Magnetization curves of an Ising model on the Shastry–Sutherland lattice, with J₁, J₂, J₄ and J₆

The infinite Shastry–Sutherland lattice has sites (1,−2), (−2,−1), (2,1), (−1,2), repeated with periods (6,0) and (0,6), with metric R² = x² + y². Each site has a spin σ = ±1, and H = Σ J σᵢσⱼ, counting each pair once, with couplings labelled by symmetry class.

class | R² | example | pairs per site
1 | 8 | (4,−1) to (2,1) | 1/2
2 | 10 | (2,1) to (−1,2) | 2
4 | 32 | (1,−2) to (5,2) | 1/2
6 | 36 | (−4,1) to (2,1) | 2

Bound the least energy per site E₀ at each magnetization M from 0 to 1, for (J₁, J₂, J₄, J₆) = (5, 4, 1, −1), (−5, 2, 1, 1), (6, 5, 2, 1) and (10, 7, 6, 1).

With spatial averages M = ⟨σ⟩ and C = ⟨σᵢσⱼ⟩, the energy per site is E = (1/2)J₁C₁ + 2J₂C₂ + (1/2)J₄C₄ + 2J₆C₆. An inequality that holds in every state of a small cluster can be averaged over all the cluster's symmetry images. That makes it a linear constraint on these moments in any configuration, periodic or not. Below, a, b, c, … are the values on a cluster's sites, in order, and brackets give the classes of their pairs. Coexisting domains of two structures attain the chord between their points (M, E). Kanamori's method proves a chord to be E₀ by writing E minus the chord as a sum of nonnegative terms.

For (5, 4, 1, −1), E = (5/2)C₁ + 8C₂ + (1/2)C₄ − 2C₆. A search of periodic cells suggests these structures, with moments (M, C₁, C₂, C₄, C₆):
I: σ = −1 only where x ≡ 0 mod 2 (4-site cell); (0, 1, −1, 1, 1); E = −7
II: σ = −1 only where x − y ≡ 1 mod 3 (4-site cell); (1/2, 0, 0, 0, 1); E = −2
III: σ = +1 everywhere; (1, 1, 1, 1, 1); E = 9

On the pair a (2,1), b (−1,2) [in class 2], L₁ = ⟨(1−a)(1−b)⟩ = 1 − 2M + C₂ ≥ 0.
On the rhombus a (1,−2), b (4,−1), c (2,1), d (5,2) [bc in class 1; ab, ac, bd, cd in 2; ad in 4], ⟨(a+b+c+d−1)²⟩ = 5 − 8M + 2C₁ + 8C₂ + 2C₄ ≥ 1, as the sum is odd, so L₂ = 2 − 4M + C₁ + 4C₂ + C₄ ≥ 0.
On a (−2,−1), b (2,−5), c (2,1), d (−4,1) [da in 1; ab in 4; bc, cd in 6], one of a = b, b = c, c = d, d ≠ a must fail. Their failure rates obey (1 − C₄)/2 + 2(1 − C₆)/2 + (1 + C₁)/2 ≥ 1, or L₃ = 2 + C₁ − C₄ − 2C₆ ≥ 0.
Chord I–II is exact, as E − (10M − 7) = 2L₁ + (3/2)L₂ + L₃ ≥ 0.
On (1,−2), (5,2) [in class 4], L₄ = ⟨(1−a)(1−b)⟩ = 1 − 2M + C₄ ≥ 0.
On (4,−1), (2,1) [in class 1], L₅ = ⟨(1−a)(1−b)⟩ = 1 − 2M + C₁ ≥ 0.
Chord II–III is exact, as E − (22M − 13) = 8L₁ + (1/2)L₄ + (5/2)L₅ + 2(1 − C₆) ≥ 0.

So in a field, with energy E − hM, M = 0 for 0 < h < 10, M = 1/2 for 10 < h < 22 and M = 1 for h > 22. A linear program at fixed M also bounds E₀, starting from the range that the one-site moment leaves each term alone (Fréchet's inequalities). The table gives its bound at the M of I and II as larger clusters are admitted, and the worst gap there, relative to the 7 by which I beats a random arrangement with the same M, which has E = 0.

M | 0 | 1/2 | gap
each term alone (Fréchet) | −13 | −2 | 86%
plus L on ≤ 4 sites | −7 | −2 | 0

For (−5, 2, 1, 1), E = −(5/2)C₁ + 4C₂ + (1/2)C₄ + 2C₆. The candidates are:
IV: σ = −1 only where x − y ≡ 1, 5, 7, 11, 15, 21 mod 24 (16-site cell); (0, 1, −1/2, 0, 0); E = −9/2
V: σ = −1 only at (−7,−4), (−1,−4), (−5,−2), (1,−2), (4,−1), (10,−1), (2,1), (8,1), (−2,5), (10,5), (−4,7), (8,7), (−1,8), (5,8), (1,10), (7,10), with periods (18,0), (0,18) (36-site cell); (1/9, 1, −1/3, −1/3, −1/9); E = −38/9
VI: σ = −1 only where y ≡ 1, 8 mod 9 (12-site cell); (1/3, 1, −1/3, −1/3, 1/3); E = −10/3
VII: σ = −1 only where x − y ≡ 1, 5, 15 mod 24 (16-site cell); (1/2, 1, 0, 1/2, 0); E = −9/4
VIII: σ = −1 only at (−7,−4), (−5,−2), (4,−1), (2,1), (10,5), (8,7), (−1,8), (1,10), with periods (18,0), (0,18) (36-site cell); (5/9, 1, 1/9, 1/9, 1/9); E = −16/9
III: M = 1, E = 4

On (1,−2), (2,1), (5,2) [ab, bc in 2; ac in 4], (a+b+c)² ≥ 1 gives L₆ = 1 + 2C₂ + C₄ ≥ 0.
On a (1,−2), b (−2,−1), c (2,1), d (−1,2), e (1,4), add these lines, whose means follow the arrows:
  −(a + b + c + e) → −4M
  −2de → −2C₁
  ab + ac + bd + ce → 4C₂
  2ae → 2C₆
  bc − ad → 0, in a further class 3, with R² = 20
Over 2⁵ states the least sum is −4, so L₇ = 2 − 2M − C₁ + 2C₂ + C₆ ≥ 0.
On a (1,−2), b (−2,−1), c (2,1), d (−1,2), e (5,2), f (1,4), g (−2,5), add:
  −4df → −4C₁
  2(ab + ac + bd + cf + fg) → 10C₂
  2cg + ae → 3C₄
  4af + 2bg → 6C₆
  2bc − 2ad → 0, in class 3
  ag − eg → 0, in a further class 7, with R² = 58
Over 2⁷ states the least sum is −9, so L₈ = 9 − 4C₁ + 10C₂ + 3C₄ + 6C₆ ≥ 0.
Chord IV–V is exact, as E − ((5/2)M − 9/2) = (1/8)L₆ + (5/4)L₇ + (1/8)L₈ + (3/4)(1 − C₁) ≥ 0.
On a (1,−2), b (2,1), c (−1,2), d (5,2), e (1,4), add:
  −(c + e) − 2(a + b + d) → −8M
  −2ce → −2C₁
  2(ab + bd) + bc + be → 6C₂
  2ad → 2C₄
  2(ae + cd) → 4C₆
Over 2⁵ states the least sum is −6, so L₉ = 3 − 4M − C₁ + 3C₂ + C₄ + 2C₆ ≥ 0.
Chord V–VI is exact, as E − (4M − 14/3) = (1/6)L₆ + (4/3)L₇ + (1/3)L₉ + (5/6)(1 − C₁) ≥ 0.
On the sites of L₈, add:
  −e − 3g − 4(a + b + c + f) → −20M
  −4df → −4C₁
  2(ab + ac + bd + cf + fg) + ce → 11C₂
  ae + cg → 2C₄
  4af + 2bg → 6C₆
  2bc − 2ad → 0, in class 3
  ag − eg → 0, in class 7
Over 2⁷ states the least sum is −13, so L₁₀ = 13 − 20M − 4C₁ + 11C₂ + 2C₄ + 6C₆ ≥ 0.
Chord VI–VII is exact, as E − ((13/2)M − 11/2) = (1/4)L₁ + (1/2)L₇ + (1/4)L₁₀ + (1 − C₁) ≥ 0.
On (−4,1), (2,1) [in class 6], L₁₁ = ⟨(1−a)(1−b)⟩ = 1 − 2M + C₆ ≥ 0.
Chord VII–VIII is exact, as E − ((17/2)M − 13/2) = (5/4)L₁ + (1/4)L₁₀ + (1/2)L₁₁ + (3/2)(1 − C₁) ≥ 0.
Chord VIII–III is exact, as E − (13M − 9) = 4L₁ + (1/2)L₄ + 2L₁₁ + (5/2)(1 − C₁) ≥ 0.
So M = 0 for 0 < h < 5/2, M = 1/9 for 5/2 < h < 4, M = 1/3 for 4 < h < 13/2, M = 1/2 for 13/2 < h < 17/2, M = 5/9 for 17/2 < h < 13 and M = 1 for h > 13. At M = 0 the linear program's bound, with Fréchet's inequalities always kept, drops from −9/2 to −32/7 without L₆, −16/3 without L₇ and −14/3 without L₈. No other single L matters there.

For (6, 5, 2, 1), E = 3C₁ + 10C₂ + C₄ + 2C₆. The candidates are:
IX: σ = −1 only where 3x + y ≡ 1, 11 mod 12 (8-site cell); (0, −1, 0, −1, −1); E = −6
X: σ = −1 only where 4x + 3y ≡ 1, 2, 4, 5, 8, 28 mod 30 (20-site cell); (2/5, −1/5, −1/5, 3/5, 0); E = −2
XI: σ = −1 only at (4,−13), (−1,−10), (7,−8), (−8,−7), (−4,−5), (5,−4), (−2,−1), (10,−1), (16,−1), (−16,1), (−10,1), (2,1), (−5,4), (13,4), (4,5), (8,7), (−7,8), (1,10), (−4,13), (5,14), with periods (18,18), (18,−18) (72-site cell); (4/9, −1/9, −1/9, 1/3, −1/18); E = −11/9
XII: σ = −1 only at (8,−11), (−1,−10), (−5,−8), (4,−7), (−7,−4), (7,−2), (−2,−1), (2,1), (−5,4), (4,5), (8,7), (−1,8), (10,11), (−4,13), (5,14), (1,16), with periods (18,0), (0,30) (60-site cell); (7/15, −1/15, −1/15, 1/5, −1/15); E = −4/5
XIII: σ = −1 only where x + y ≡ 1, 11 mod 12 (8-site cell); (1/2, 0, 0, 0, 0); E = 0
III: M = 1, E = 16

On a (5,−4), b (1,−2), c (7,−2), d (4,−1), e (2,1), f (−1,2), g (5,2), k (1,4), add:
  −(a + b + c + d + e + f + g + k) → −8M
  ac + de + fk → 3C₁
  ad + bd + be + cd + dg + ef + eg + ek → 8C₂
  −bg → −C₄
  ag + bc + bk + fg → 4C₆
Over 2⁸ states the least sum is −6, so L₁₂ = 6 − 8M + 3C₁ + 8C₂ − C₄ + 4C₆ ≥ 0.
Chord IX–X is exact, as E − (10M − 6) = (3/2)L₂ + (1/2)L₁₂ ≥ 0.
On a (2,−5), b (8,−5), c (−1,−4), d (1,−2), e (4,−1), f (2,1), g (8,1), k (−1,2), l (5,2), m (1,4), o (7,4), add:
  −2(b + e) − 3(a + c + d + g + l + o) − 4(k + m) − 6f → −36M
  2(ef + km) + cd + lo → 6C₁
  2(ac + df + fk + fl + fm + go) + ad + de + el + gl → 16C₂
  −2be → −2C₄
  2(ab + bg + ck + mo) + af + dm + fg + kl → 12C₆
  dk + lm − (ae + eg) → 0, in class 3
  cf + fo − (ce + eo) → 0, in a further class 5, with R² = 34
Over 2¹¹ states the least sum is −20, so L₁₃ = 10 − 18M + 3C₁ + 8C₂ − C₄ + 6C₆ ≥ 0.
Chord X–XI is not proved: E − ((35/2)M − 199/22) = (27/11)L₁ + (57/44)L₂ + (9/11)L₅ + (5/22)L₁₁ + (13/44)L₁₃ ≥ 0 falls 1/22 short.
Chord XI–XII is not proved: E − (19M − 107/11) = (36/11)L₁ + (27/22)L₂ + (12/11)L₅ + (7/11)L₁₁ + (5/22)L₁₃ ≥ 0 falls 2/33 short, at moments (5/11, −1/11, −1/11, 3/11, −1/11) for which no structure was found.
Chord XII–XIII is exact, as E − (24M − 12) = 6L₁ + L₂ + 2L₅ + 2L₁₁ ≥ 0.
Chord XIII–III is exact, as E − (32M − 16) = 10L₁ + L₄ + 3L₅ + 2L₁₁ ≥ 0.
So M = 0 for 0 < h < 10, M = 1/2 for 24 < h < 32 and M = 1 for h > 32. This leaves out the structures next to an unproved chord. At M = 0 the linear program's bound drops from −6 to −54/7 without L₂ and −23/3 without L₁₂. No other single L matters there.

For (10, 7, 6, 1), E = 5C₁ + 14C₂ + 3C₄ + 2C₆. The candidates are:
IX: M = 0, E = −10
XIV: σ = −1 only at (−2,−13), (2,−11), (−7,−10), (7,−8), (4,−7), (−4,−5), (5,−4), (1,−2), (10,−1), (2,1), (−1,2), (−5,4), (4,5), (8,7), (−7,8), (1,10), (10,11), (−4,13), (5,14), (−5,16), with periods (18,0), (0,30) (60-site cell); (1/3, −1/3, −1/15, −1/15, −1/3); E = −52/15
XII: M = 7/15, E = −4/5
XIII: M = 1/2, E = 0
III: M = 1, E = 24

On a (−1,−4), b (5,−4), c (1,−2), d (7,−2), e (−2,−1), f (4,−1), g (2,1), k (−1,2), l (5,2), m (1,4), o (7,4), p (−2,5), r (4,5), add:
  −(b + d) − 2(c + e + g + l + r) − 3(a + f + o + p) − 4(k + m) → −32M
  2km + ac + bd + fg + lo → 6C₁
  2(kp + mp) + ae + cf + cg + ek + fl + gk + gl + gm + mr + or → 14C₂
  gp → C₄
  ab + ak + cm + do + ef + ep + fr + kl + mo + pr → 10C₆
  af + fo − (bg + dg) → 0, in class 5
Over 2¹³ states the least sum is −17, so L₁₄ = 17 − 32M + 6C₁ + 14C₂ + C₄ + 10C₆ ≥ 0.
Chord IX–XIV is exact, as E − ((98/5)M − 10) = (14/5)L₂ + L₅ + (1/5)L₁₄ ≥ 0.
Chord XIV–XII is not proved: E − (20M − 112/11) = 3L₂ + (13/11)L₅ + (6/11)L₁₁ + (1/11)L₁₃ + (1/11)L₁₄ ≥ 0 falls 8/165 short, at moments (5/11, −1/11, −1/11, 3/11, −1/11) for which no structure was found.
Chord XII–XIII is exact, as E − (24M − 12) = 2L₁ + 3L₂ + 2L₅ + 2L₁₁ ≥ 0.
Chord XIII–III is exact, as E − (48M − 24) = 14L₁ + 3L₄ + 5L₅ + 2L₁₁ ≥ 0.
So M = 0 for 0 < h < 98/5, M = 1/2 for 24 < h < 48 and M = 1 for h > 48. This leaves out the structures next to an unproved chord. At M = 0 the linear program's bound drops from −10 to −82/7 without L₂. No other single L matters there.

The searches whose results were kept took 2 s.